Delsarte–Yudin bounds for 12 particles on the sphere S⁴ with the soft-core repulsion 1/(1 + (r/1.5)⁶)

N = 12 classical particles lie on the unit sphere in ℝ⁵, and r is the chord between two. The energy E sums 1/(1 + (r/1.5)⁶) over all 66 pairs, and E₀ is its minimum. Particles may coincide.

Bounds, including those on the energy's second difference in N, are rounded outwards (lower ones down, upper ones up). Gaps and the slack on the trial come from the printed bounds.

Write 1/(1 + (r/1.5)⁶) as f(t), with t = x·y = 1 − r²/2. The zonal polynomials of S⁴ are P₁ = t, P₂ = (5t² − 1)/4, P₃ = (7t³ − 3t)/4, P₄ = (21t⁴ − 14t² + 1)/8, P₅ = (33t⁵ − 30t³ + 5t)/8, … By the addition theorem, each structure factor S_k = 1 + (1/6) Σ_pairs P_k(t) is a sum of squares. For h = Σ c_k P_k,
E = 72 c₀ − 6 h(1) + Σ_pairs (f − h) + 6 Σ_(k≥1) c_k S_k,
so E₀ ≥ 72 c₀ − 6 h(1) if h ≤ f and c₁, c₂, … ≥ 0. Numerically f = 0.598 + 0.568 P₁ + 0.00773 P₂ − 0.180 P₃ − 0.0512 P₄ + 0.0383 P₅ + 0.0263 P₆ + … The negative P₃ term rules out h = f.

Linear programs find h, and interval arithmetic proves h ≤ f. The dual optimum (uncertified) gives a particle w partners at each contact point t, and its first negative S_k shows the least degree worth trying next.
degree | t (w) with w ≥ 0.01 | f(t) | lower bound | next S_k ≤ −0.002 (k ≤ 20) | seconds
1 | −0.417 (8.5), 1 (2.5) | 0.334, 1 | 32.135 | – | 0.02

The best of 300 descents puts the particles on 4 sites, to within r = 0.02: 4 sites holding 3. Pairs of sites lie at t = −1/3 (×6). Its S_k start 0, 2.0, 4.7, 2.7, 2.2, 3.6. Its verified energy gives 32.135 ≤ E₀ ≤ 32.265. Random positions average 39.482, so the correlation energy (the amount that the upper bound saves) is 7.217. Relative to the correlation energy, the gap is 1.8% at degree 1.

A short certificate is exactly
h = 0.5295 + 0.47 P₁,
with h ≤ f proved on 9 subintervals. It has h(1) = 0.9995 against f(1) = 1, so E₀ ≥ 32.127. Its slack on the trial is 0.138. From unrounded values, the S_k supply under 0.1% of that. The table shares out the rest, assigning the trial's pairs to the nearest local minimum of f − h.
t | P₁ | f | h | pairs | share of slack
−0.418 | −0.418 | 0.3331 | 0.3330 | 54 | 95.6%
1 | 1 | 1.0000 | 0.9995 | 12 | 4.4%

The same h gives E₀ ≥ 0.26475N² − 0.49975N for every N.
N | lower | trial's sites × occupancy | upper
10 | 21.477 | 2×3 + 2×2 | 21.696
11 | 26.537 | 3×3 + 1×2 | 26.727
12 | 32.127 | 4×3 | 32.265
13 | 38.246 | 1×4 + 3×3 | 38.516
14 | 44.894 | 2×4 + 2×3 | 45.207
With the best bounds for 12, this puts E₀(13) − 2E₀(12) + E₀(11) between 0.25 and 0.98.

Must particles come close? If all pairs have r ≥ r₀, h ≤ f is only needed there, and degree 20 gives E ≥ 32.144 for r₀ = 0.05, E ≥ 32.171 for r₀ = 0.1 and E ≥ 32.278 for r₀ = 0.2. The last exceeds the upper bound, so every ground state has a pair with r < 0.2.